Quantum Max Cut on a Möbius ladder with 5 rungs, with weights

On 10 qubits, hᵢⱼ = (1 − SWAPᵢⱼ)/2 projects on a singlet. Bound the top eigenvalue λ of Σ w hᵢⱼ over the 15 edges:
w = 2 on 1–2, 1–10, 2–3, 3–4, 4–5, 5–6, 6–7, 7–8, 8–9, 9–10
w = 1 on 1–6, 2–7, 3–8, 4–9, 5–10

Bounds are rounded outwards (lower ones down, upper ones up). Percentages come from the printed bounds, and the share of λ that the matching achieves is rounded down.

Any state's score bounds λ from below. A maximum cut, {1,3,5,7,9} | {2,4,6,8,10}, takes every edge, and scores 25/2 as a product state. Singlets on the matching 1–10, 2–3, 4–5, 6–7, 8–9 leave 1/4 on the other edges, and score 10 + 15/4 = 13.75.

From above, a star of d edges has Σh ≤ (d+1)/2, so the positive parts of 2⟨h⟩ − 1 form a fractional matching. Its dual, yᵢ + yⱼ ≥ w with y = 2 on {2,4,6,8,10} (0 elsewhere), gives λ ≤ (25 + 10)/2 = 17.5.

Squares of Hermitian operators are nonnegative, and expand by h² = h and {hᵢⱼ, hᵢₖ} = (hᵢⱼ + hᵢₖ − hⱼₖ)/2. Images are under the 20 symmetries generated by (2 10)(3 9)(4 8)(5 7) and (1 2 3 4 5 6 7 8 9 10).
  (5 − 3(h₁,₂ + h₁,₁₀) − h₁,₆)² = 25 − 15(h₁,₂ + h₁,₁₀) − 6h₁,₆ − 1.5(h₂,₆ + h₆,₁₀) − 4.5h₂,₁₀, weight 4, 10 images
  (7 − 4(h₁,₂ + h₁,₁₀) − 2h₁,₆)² = 49 − 28(h₁,₂ + h₁,₁₀) − 16h₁,₆ − 4(h₂,₆ + h₆,₁₀) − 8h₂,₁₀, weight 3, 10 images
The weighted sum is ≥ 0, with constant 10×4×25 + 10×3×49 = 2470. Dropping non-edges, each coefficient of −h should reach 144w:
  10 edges like 1–2: 2×4×15 + 2×3×28 = 288
  1–6, 2–7, 3–8, 4–9, 5–10: 2×4×6 + 2×3×16 = 144
So λ ≤ 2470/144 < 17.1528.

Diagonalization certifies 16.29207 ≤ λ ≤ 16.29208. Measured from the lower end, the stars are 7.4% off and these squares 5.3%. At level k of a hierarchy, a semidefinite program finds the best sum of squares of degree-k polynomials in Paulis or swaps:
  Pauli level 1 (5 moments): λ ≤ 25.0001, 53% off
  swap level 1 (51 moments): λ ≤ 16.4927, 1.2% off
  Pauli level 2 (51 moments, 0.1 s): λ ≤ 16.3306, 0.24% off
  swap level 1 plus products of two edges (180 moments, 0.2 s): λ ≤ 16.29208, <0.001% off

Uncertified ⟨h⟩ at swap level 1 (in brackets, the top eigenstate), for one edge of each symmetry class: 0.69 (0.68) on 1–2, 0.54 (0.52) on 1–6.

Total spin 5 scores 0. For each lower total spin S, the top eigenvalue, and its bound from swap level 1 with ⟨hS²⟩ = S(S+1)⟨h⟩ imposed:
  S = 4, irrep [9,1], dimension 10 − 1 = 9: 5; bound 5.044
  S = 3, irrep [8,2], dimension 45 − 10 = 35: x/2 ≈ 9.340, where x⁴ − 44x³ + 664x² − 4000x + 8064 = 0; bound 9.788
  S = 2, irrep [7,3], dimension 120 − 45 = 75: 12.877; bound 13.276
  S = 1, irrep [6,4], dimension 210 − 120 = 90: 15.186; bound 15.489
  S = 0, irrep [5,5], dimension 252 − 210 = 42: 16.292; bound 16.481
Only S = 0 has a bound reaching λ.

By the printed squares alone, the matching achieves 13.75/17.1528 ≥ 80.1% of λ.